Stability against breakup of an exciton on a neutral donor with hole mass 1 and electron mass 5

Four point charges move in continuous three-dimensional space, with H = Σ pᵢ²/2mᵢ + Σᵢ<ⱼ qᵢqⱼ/rᵢⱼ and ħ = 1. Particles 1 to 4 have charges +1, −1, −1, +1 and masses ∞, 5, 5, 1. E is the bottom of the spectrum, with identical particles symmetric in space. Labels such as 12 name groups of particles. Is there a bound state, and by how much?

All bounds are rounded outwards (lower ones down, upper ones up), with T and the required −V rounded up. Percentages come from the printed numbers and, except the first trial function's, are rounded down.

By the HVZ theorem the continuum starts at the lowest breakup into two fragments. A trial energy proves binding only against lower bounds on those. A fragment with no attraction counts as 0, and a pair with attraction −g/r and ν = 1/mᵢ + 1/mⱼ has −g²/(2ν). Triples are bounded below by a verified local energy (Barta) or by their pairs. Upper bounds come from Gaussians or from their own breakups. Rounded outwards:
12, 13: g = 1, ν = 0.2, energy −2.5
24, 34: g = 1, ν = 1.2, energy [−0.4167, −0.4166]
123: [−2.6516, −2.6387], at least 5.5% below its pair 12
124, 134: [−2.5034, −2.5000], not shown to be below its pair 12
234: [−0.4525, −0.4507], at least 8.1% below its pair 24

The breakups, up to symmetry, are:
fragments | their charges | energy
12 + 34 | 0, 0 | [−2.9167, −2.9166]
123 + 4 | −1, +1 | [−2.6516, −2.6387]
124 + 3 | +1, −1 | [−2.5034, −2.5000]
234 + 1 | −1, +1 | [−0.4525, −0.4507]
14 + 23 | +2, −2 | 0
The lowest is 12 + 34.

A first trial function is exp(−Σ aᵢⱼrᵢⱼ²), with a₁₂ = a₁₃ = 3.0, a₂₄ = a₃₄ = 0.097 and the rest zero. Its kinetic energy is (3/2)Σaν ≈ (3/2)(2 × 3.0 × 0.2 + 2 × 0.097 × 1.2) ≈ 2.15. Each ⟨1/r⟩ is √(8/(πΩ)), where Ω is the pair's resistance in a network of conductances aᵢⱼ: Ω₁₂ = Ω₁₃ = 0.3281, Ω₁₄ = 5.321, Ω₂₃ = 0.6458, Ω₂₄ = Ω₃₄ = 5.316. The potential energy is −2 × 2.786 + 0.6918 + 1.986 − 2 × 0.6921 ≈ −4.28. The total, about −2.13, is 27% short of −2.9167.

Sums of such Gaussians, symmetrized and with every aᵢⱼ locally optimized as a random search adds terms, under a growing cap on their widths, give in ball arithmetic the upper bounds U. Margins are relative, and rounded down.
Gaussians | U | margin below −2.9167 | seconds
1 | −2.59 | −11.3% | 0.02
3 | −2.92 | 0.113% | 0.08
8 | −3.03 | 3.88% | 0.3
20 | −3.0619 | 4.97% | 1.1
60 | −3.0689 | 5.21% | 2.9
200 | −3.0694 | 5.23% | 13

U first passes −2.9167 with three Gaussians. The system is bound, by at least 0.152. A separate splitting of H into triples gives E ≥ −3.387, so the binding energy is at most 0.471.

In the last trial state (⟨1/r⟩ is rounded so as to raise the energy, and ⟨r⟩ is uncertified):
pairs | qᵢqⱼ | ⟨1/r⟩ | ⟨r⟩ | ⟨r⟩ of the pair alone
12, 13 | −1 | 3.4625 | 0.523 | 0.300
14 | +1 | 0.76379 | 1.82 | –
23 | +1 | 1.6078 | 0.844 | –
24, 34 | −1 | 0.79268 | 1.82 | 1.80
Its potential energy is thus V ≤ −6.1387, and its kinetic energy is found to be T ≤ 6.7764/m₂ + 6.7764/m₃ + 0.35889/m₄. For other masses the same state, best dilated, gives E ≤ −V²/(4T). That proves binding if it's below each breakup whose fragments don't have opposite charges, since a 1/r tail binds any that do. For example:
change | T | E ≤ | those breakups ≥ | verdict
m₂ × 0.5 | 4.4248 | −2.129 | −2.858 (13 + 24) | undecided
m₂ × 0.9 | 3.2201 | −2.925 | −2.910 (13 + 24) | bound
m₂ × 1.1 | 2.9463 | −3.197 | −3.167 (12 + 34) | bound
m₂ × 2 | 2.3919 | −3.938 | −5.417 (12 + 34) | undecided
m₄ × 0.5 | 3.4284 | −2.747 | −2.728 (12 + 34) | bound
m₄ × 0.9 | 3.1094 | −3.029 | −2.882 (12 + 34) | bound
m₄ × 1.1 | 3.0369 | −3.102 | −2.951 (12 + 34) | bound
m₄ × 2 | 2.8901 | −3.259 | −3.215 (12 + 34) | bound
m₂ and m₃ × 0.5 | 5.7801 | −1.629 | −1.608 (12 + 34) | bound
m₂ and m₃ × 0.9 | 3.3707 | −2.794 | −2.660 (12 + 34) | bound
m₂ and m₃ × 1.1 | 2.8231 | −3.337 | −3.174 (12 + 34) | bound
m₂ and m₃ × 2 | 1.7142 | −5.495 | −5.455 (12 + 34) | bound
At the original masses it's enough that −V ≥ 5.9843 > √(4 × 3.0695 × 2.9167). The repulsions add up to at most 2.372 and can only raise thresholds, so they could all be 6.5% stronger.

Suppose that only one level of the trial state's symmetry lay below ρ = −2.9167, which isn't proved. With the state's variance of 0.181 and ρ − U ≥ 0.152, Temple's inequality would give E ≥ −3.069428 − 0.181/0.152 ≥ −4.27, no better than −3.387. A further calculation, which weights the residual by the inverse kinetic energy (Lehmann and Goerisch), would give −3.070045. Without the hypothesis, this shows only that some level lies between that value and ρ.